Do the charges −1, −0.95 and 1.2 bind at masses 1, 1 and ∞?

In the 3D continuum (ħ = 1), three particles with masses 1, 1 and ∞ and charges −1, −0.95 and 1.2 have
H = p₁²/2 + p₂²/2 + 0.95/r₁₂ − 1.2/r₁₃ − 1.14/r₂₃.
E is the bottom of the spectrum, with particle 3 fixed, with no exchange symmetry imposed.

Final and intermediate bounds are rounded outwards (lower ones down, upper ones up), with their coefficients rounded in the safe direction and the limit on ε down. Percentages come from the printed numbers.

1. The threshold. The atom 13 has reduced mass 1 and energy −0.72 and the atom 23 has reduced mass 1 and energy −0.6498, so binding means E < −0.72. Far away, particle 2 feels −0.19/r, which guarantees some binding but not how much.

2. One exponential. Any state's mean energy bounds E from above. Put r₁₂ = x + y, r₁₃ = x + z, r₂₃ = y + z, with volume r₁₂r₁₃r₂₃ dx dy dz. For the weight exp(−αx − βy − γz), let Π = αβγ. In units of 1/Π³, the overlap (the integral of 1) is 2(α + β + γ)(αβ + αγ + βγ) − 4Π, and the integral of 1/r₁₂ is 2α²β² + (α + β + γ)Π. By parts, ψ = e^(−F) has ⟨p²⟩ = ⟨∇²F⟩/2. Between two exponentials with exponents a, b and a′, b′ at a particle, its p² gives (a + b)(a′ + b′) − (ab′ + a′b)(1 − cos θ), with θ the angle there, and the integral of 1 − cos θ₁ is 4α²(β + γ). Take ψ = exp(r₁₂ − 9r₁₃/2 − 4r₂₃).
ψ² has (α, β, γ) = (7, 6, 17), Π = 714 and overlap 2·30·263 − 4·714 = 12924. 1/r₁₂ gives 2·42² + 21420 = 24948, 1/r₁₃ gives 2·119² + 21420 = 49742 and 1/r₂₃ gives 2·102² + 21420 = 42228.
Then p₁² gives −24948 + (9/2)·49742 = 198891 and p₂² gives −24948 + 4·42228 = 143964. The kinetic energy is (1/2)·198891 + (1/2)·143964 = 342855/2 and the net attraction is −0.95·24948 + 1.2·49742 + 1.14·42228 = 84129.72.
Multiplying the exponents by λ gives ⟨H⟩ ≤ 13.265λ² − 6.5095λ. At λ ≈ 0.2454, E ≤ −6.5095²/(4·13.265) ≤ −0.7985. That is 10.9% below −0.72.

3. Two exponentials. Take ψ = φ + 2χ/3, with φ = exp(r₁₂ − 7r₁₃ − 4r₂₃) and χ = exp(r₁₂ − 4r₁₃ − 7r₂₃).
φ² has (α, β, γ) = (12, 6, 22), Π = 1584 and overlap 2·40·468 − 4·1584 = 31104. 1/r₁₂ gives 2·72² + 63360 = 73728, 1/r₁₃ gives 2·264² + 63360 = 202752 and 1/r₂₃ gives 2·132² + 63360 = 98208.
Then p₁² gives −73728 + 7·202752 = 1345536 and p₂² gives −73728 + 4·98208 = 319104. The kinetic energy is (1/2)·1345536 + (1/2)·319104 = 832320 and the net attraction is −0.95·73728 + 1.2·202752 + 1.14·98208 = 285217.92.
φχ has (α, β, γ) = (9, 9, 22), Π = 1782 and overlap 2·40·477 − 4·1782 = 31032. 1/r₁₂ gives 2·81² + 71280 = 84402, 1/r₁₃ gives 2·198² + 71280 = 149688 and 1/r₂₃ gives 2·198² + 71280 = 149688. The three 1 − cos θ give 10044, 10044 and 34848.
Then p₁² gives 18·31032 + 11·10044 = 669060 and p₂² gives 18·31032 + 11·10044 = 669060. The kinetic energy is (1/2)·669060 + (1/2)·669060 = 669060 and the net attraction is −0.95·84402 + 1.2·149688 + 1.14·149688 = 270088.02.
χ² has (α, β, γ) = (6, 12, 22), Π = 1584 and overlap 2·40·468 − 4·1584 = 31104. 1/r₁₂ gives 2·72² + 63360 = 73728, 1/r₁₃ gives 2·132² + 63360 = 98208 and 1/r₂₃ gives 2·264² + 63360 = 202752.
Then p₁² gives −73728 + 4·98208 = 319104 and p₂² gives −73728 + 7·202752 = 1345536. The kinetic energy is (1/2)·319104 + (1/2)·1345536 = 832320 and the net attraction is −0.95·73728 + 1.2·98208 + 1.14·202752 = 278945.28.
Relative to φ², the other two have the weights (4/3)·(8/9)³ ≈ 0.9364426 and (4/9)·1³ = 4/9. The sums are about 73987.69 for the norm, 1828776 for the kinetic energy and 662115.5 for the attraction.
Multiplying the exponents by λ gives ⟨H⟩ ≤ 24.718λ² − 8.9489λ. At λ ≈ 0.1810, E ≤ −8.9489²/(4·24.718) ≤ −0.8099.

4. Bazley's lower bound. Without 0.95/r₁₂ the ground state is exp(−1.2r₁₃ − 1.14r₂₃), at −0.72 − 0.6498 = −1.3698, and the next level is 0.48735 higher. The bare ground state has ⟨r₁₂⟩ = 3/2.4 + 3/2.28 − (3·1.2² + 7·1.2·1.14 + 3·1.14²)/(2·2.34³) ≤ 1.872, so by Cauchy–Schwarz 0.95/r₁₂ is at least 0.95/1.872 times its projector. That lifts this one state and leaves the next level where it is.
E ≥ −1.3698 + min(0.95/1.872, 0.48735) ≥ −0.8825.

Result: −0.8825 ≤ E ≤ −0.8099. The system is bound by at least 0.8099 − 0.72 = 0.0899, or about 12.5% of the atom's binding energy. A large basis gives −0.8144 (uncertified), so the proof finds about 95% of the binding.
Step 3's state has ⟨1/r₁₂⟩ ≤ 0.454, ⟨1/r₁₃⟩ ≈ 0.946 and ⟨1/r₂₃⟩ ≈ 0.804. So it stays below −0.72 while the coefficient of 1/r₁₂ is under 0.95 + 0.0899/0.454 ≥ 1.14.

Second case. Three particles with masses 1, 1 and ∞ and charges −1, −1 and 3/2 have
H = p₁²/2 + p₂²/2 + 1/r₁₂ − 3/(2r₁₃) − 3/(2r₂₃).

1. The threshold. The atom 13 has reduced mass 1 and energy −9/8, so binding means E < −9/8. Far away, particle 2 feels −1/(2r), which guarantees some binding but not how much.

2. One exponential. Take ψ = exp(r₁₂/2 − 5r₁₃/2 − 5r₂₃/2).
ψ² has (α, β, γ) = (4, 4, 10), Π = 160 and overlap 2·18·96 − 4·160 = 2816. 1/r₁₂ gives 2·16² + 2880 = 3392, 1/r₁₃ gives 2·40² + 2880 = 6080 and 1/r₂₃ gives 2·40² + 2880 = 6080.
Then p₁² gives −(1/2)·3392 + (5/2)·6080 = 13504 and p₂² gives −(1/2)·3392 + (5/2)·6080 = 13504. The kinetic energy is (1/2)·13504 + (1/2)·13504 = 13504 and the net attraction is −3392 + (3/2)·6080 + (3/2)·6080 = 14848.
Multiplying the exponents by λ gives ⟨H⟩ ≤ 4.79546λ² − 5.27272λ. At λ ≈ 0.5498, E ≤ −5.27272²/(4·4.79546) ≤ −1.4493. That is 28.8% below −9/8.

3. Two exponentials. Take ψ = φ + χ, with φ = exp(r₁₂ − 8r₁₃ − 5r₂₃) and χ = exp(r₁₂ − 5r₁₃ − 8r₂₃).
φ² has (α, β, γ) = (14, 8, 26), Π = 2912 and overlap 2·48·684 − 4·2912 = 54016. 1/r₁₂ gives 2·112² + 139776 = 164864, 1/r₁₃ gives 2·364² + 139776 = 404768 and 1/r₂₃ gives 2·208² + 139776 = 226304.
Then p₁² gives −164864 + 8·404768 = 3073280 and p₂² gives −164864 + 5·226304 = 966656. The kinetic energy is (1/2)·3073280 + (1/2)·966656 = 2019968 and the net attraction is −164864 + (3/2)·404768 + (3/2)·226304 = 781744.
φχ has (α, β, γ) = (11, 11, 26), Π = 3146 and overlap 2·48·693 − 4·3146 = 53944. 1/r₁₂ gives 2·121² + 151008 = 180290, 1/r₁₃ gives 2·286² + 151008 = 314600 and 1/r₂₃ gives 2·286² + 151008 = 314600. The three 1 − cos θ give 17908, 17908 and 59488.
Then p₁² gives 28·53944 + 13·17908 = 1743236 and p₂² gives 28·53944 + 13·17908 = 1743236. The kinetic energy is (1/2)·1743236 + (1/2)·1743236 = 1743236 and the net attraction is −180290 + (3/2)·314600 + (3/2)·314600 = 763510.
χ² mirrors φ², so φχ counts with the relative weight (112/121)³ ≈ 0.7930452. The sums are about 96796.0 for the norm, 3402430 for the kinetic energy and 1387240 for the attraction.
Multiplying the exponents by λ gives ⟨H⟩ ≤ 35.1506λ² − 14.3315λ. At λ ≈ 0.2039, E ≤ −14.3315²/(4·35.1506) ≤ −1.4607.

4. Bazley's lower bound. Without 1/r₁₂ the ground state is exp(−3r₁₃/2 − 3r₂₃/2), at −9/8 − 9/8 = −9/4, and the next level is 27/32 higher. The bare ground state has ⟨r₁₂⟩ = 35/(16·(3/2)) = 35/24, so by Cauchy–Schwarz 1/r₁₂ is at least 1/(35/24) times its projector.
E ≥ −9/4 + min(1/(35/24), 27/32) = −219/140 ≥ −1.5643.

Result: −1.5643 ≤ E ≤ −1.4607. The system is bound by at least 1.4607 − 9/8 = 0.3357, or about 29.8% of the atom's binding energy. A large basis gives −1.4653 (uncertified), so the proof finds about 99% of the binding.
Step 3's state has ⟨1/r₁₂⟩ ≤ 0.649, ⟨1/r₁₃⟩ ≈ 1.19 and ⟨1/r₂₃⟩ ≈ 1.19. So it stays below −9/8 while the coefficient of 1/r₁₂ is under 1 + 0.3357/0.649 ≥ 1.51. Its symmetry also makes ⟨H⟩ the same for the inverse masses 1 ± ε, whose threshold is −(9/8)/(1 − ε). Since 1 − (9/8)/1.4607 > 0.22, those bind for all ε ≤ 0.22.